Is there a gap in a qutrit chain with the moves 01 ↔ 02 and 21 ↔ 22?

Each site of an infinite chain has the states |0⟩, |1⟩, |2⟩, and H = Σhᵢ, where hᵢ acts on 2 consecutive sites as 2P₁ + 3P₂ + P₃, with orthogonal projectors on
P₁: 3|01⟩ − |02⟩
P₂: 2|21⟩ − |22⟩
P₃: |00⟩
Bound Δ, the infimum of the positive spectrum over all finite defects and domain walls between zero-energy states.

All bounds are rounded outwards (lower ones down, upper ones up). The percentage width comes from the printed bounds, as does the percentage after “at least”, which is rounded down.

The moves conserve the count N(1) + N(2). Up to period 3, the repeating pattern on which no term acts is 1.

Upper bounds. H maps a finite defect in such patterns only to other shapes and positions of it, and any positive level among these is at least Δ. A search of hundreds of defects for low levels gave this example:
- …111 2 111… reaches more than 1000 shapes. Keeping 3, 10, 40, 200, 1000 of them, always adding the narrowest neighbour (widths up to 3, 5, 7, 9, 11), and minimizing ⟨H²⟩/⟨H⟩, which ignores zero modes, gives Δ ≤ 1.40, 1.04, 0.883, 0.811, 0.779.

On 3 sites, h₁+h₂ splits the strings on which it acts into connected classes:
000: 2
001 002: [[14,−3], [−3,6]]/5, eigenvalues 1, 3
010 020 (and 2 more with this spectrum): [[9,−3], [−3,1]]/5, eigenvalues 0, 2
011 012 021 022: [[9,0,−3,0], [0,9,0,−3], [−3,0,13,−6], [0,−3,−6,4]]/5, characteristic polynomial x(x − 2)(5x² − 25x + 27), eigenvalues 0, (25 − √85)/10, 2, (25 + √85)/10
100 (and 1 more with this spectrum): 1
121 122 (and 1 more with this spectrum): [[12,−6], [−6,3]]/5, eigenvalues 0, 3
211 212 221 222: [[12,0,−6,0], [0,12,0,−6], [−6,0,15,−6], [0,−6,−6,6]]/5, characteristic polynomial x(x − 3)(5x² − 30x + 36), eigenvalues 0, (15 − 3√5)/5, 3, (15 + 3√5)/5

A short certificate, checked exactly, is M = {h₁,h₂} + ΣᵢΣ_P aᵢ(P) g(P) Pᵢ ≥ 0, where h = Σg(P) P:
projector | g | a₁, a₂ | g − Σa
P₁ | 2 | 1, 0.69 | 0.31
P₂ | 3 | 1.4, 1.29 | 0.31
P₃ | 1 | 0.4, 0.29 | 0.31
The anticommutators have total weight 1 at distance 1, as in H², and farther terms commute and have products ≥ 0. So the translates of M add up to at most H² − 0.31H, and Δ ≥ 0.31. On each class of connected states on which a term acts, M is
000: 269/100
001 002: [[2621,−807], [−807,469]]/500, eigenvalues 2/5, 289/50
010 020: [[9,−3], [−3,1]]/5, eigenvalues 0, 2
011 012 021 022: [[900,0,−1020,360], [0,900,360,−480], [−1020,360,2128,−1014], [360,−480,−1014,607]]/500, characteristic polynomial x(x − 2)(500x² − 3535x + 1863), eigenvalues 0, 0.574, 2, 6.50
100 (and 1 more with this spectrum): 29/100
101 102 (and 1 more with this spectrum): [[621,−207], [−207,69]]/500, eigenvalues 0, 69/50
121 122: [[1548,−774], [−774,387]]/500, eigenvalues 0, 387/100
210 220: [[84,−42], [−42,21]]/25, eigenvalues 0, 21/5
211 212 221 222: [[1680,0,−2280,720], [0,1680,720,−1200], [−2280,720,3408,−1494], [720,−1200,−1494,1167]]/500, characteristic polynomial x(5x − 21)(2500x² − 29175x + 108), eigenvalues 0, 0.00370, 21/5, 11.7

Lower bounds. Let εₘ be the least nonzero level of m consecutive terms with open ends. Terms more than 1 apart commute, so their products are ≥ 0, and ‖h‖ ≤ 3. Squaring the block and adding its translates, as Knabe did, then gives Δ ≥ (mεₘ − 3)/(m − 1). Gosset and Mozgunov's weights j(m + 1 − j) on the terms give (75/77)(ε₈ − 1/5) at m = 8. More flexibly, a semidefinite program makes Σᵢⱼhᵢhⱼ/(m − |i − j|) − γΣhᵢ/m + Y⊗1 − 1⊗Y ≥ 0 on the block, where Y acts on the excited states of m − 1 terms, within each class of strings that they connect. Over all translates Y cancels and only distant products are missing, so H² ≥ γH and Δ ≥ γ.
m | largest matrix | εₘ ≥ | in the class of | Knabe | Gosset–Mozgunov | unknowns in Y | γ | seconds
2 | 4 | 1 | 001 | none | none | 3 | 0.316 | 0.04
3 | 8 | 1 | 0010 | none | 5/36 | 23 | 0.665 | 0.1
4 | 16 | 1 | 00101 | 1/3 | 10/21 | 137 | 0.698 | 0.3
5 | 32 | 0.9433 | 211111 | 0.429 | 0.562 | 739 | 0.706 | 1
6 | 64 | 0.8840 | 2111111 | 0.4608 | 0.583 | 3823 | 0.709 | 16
7 | 128 | 0.8451 | 21111111 | 0.485 | 0.5951 | – | not run | 0.5
8 | 256 | 0.8181 | 211111111 | 0.5064 | 0.602 | – | not run | 1

What mattered at m = 5. Each version of that inequality is limited by a worst block state (uncertified), whose products at distance 0, 1, … add up to about the best γ, in units of its energy. With Y = 0 it has 9, 25, 32, 25, 9% of its energy on successive terms, whereas Y forces equal shares.
version | % of its energy in the leading parts of h | products by distance | γ
Y = 0 | P₂: 100 | 3.000, −2.626, 0.078, 0.004, 0.0002 | 0.456
no products beyond distance 1 | P₂: 100 | 3.000, −2.494 | 0.505
full | P₂: 100 | 3.000, −2.375, 0.073, 0.008, 0.001 | 0.706

So 0.709 ≤ Δ ≤ 0.779, a width of 9.0% of the upper bound. The level ε₈ exceeds Δ by at least 5.0%.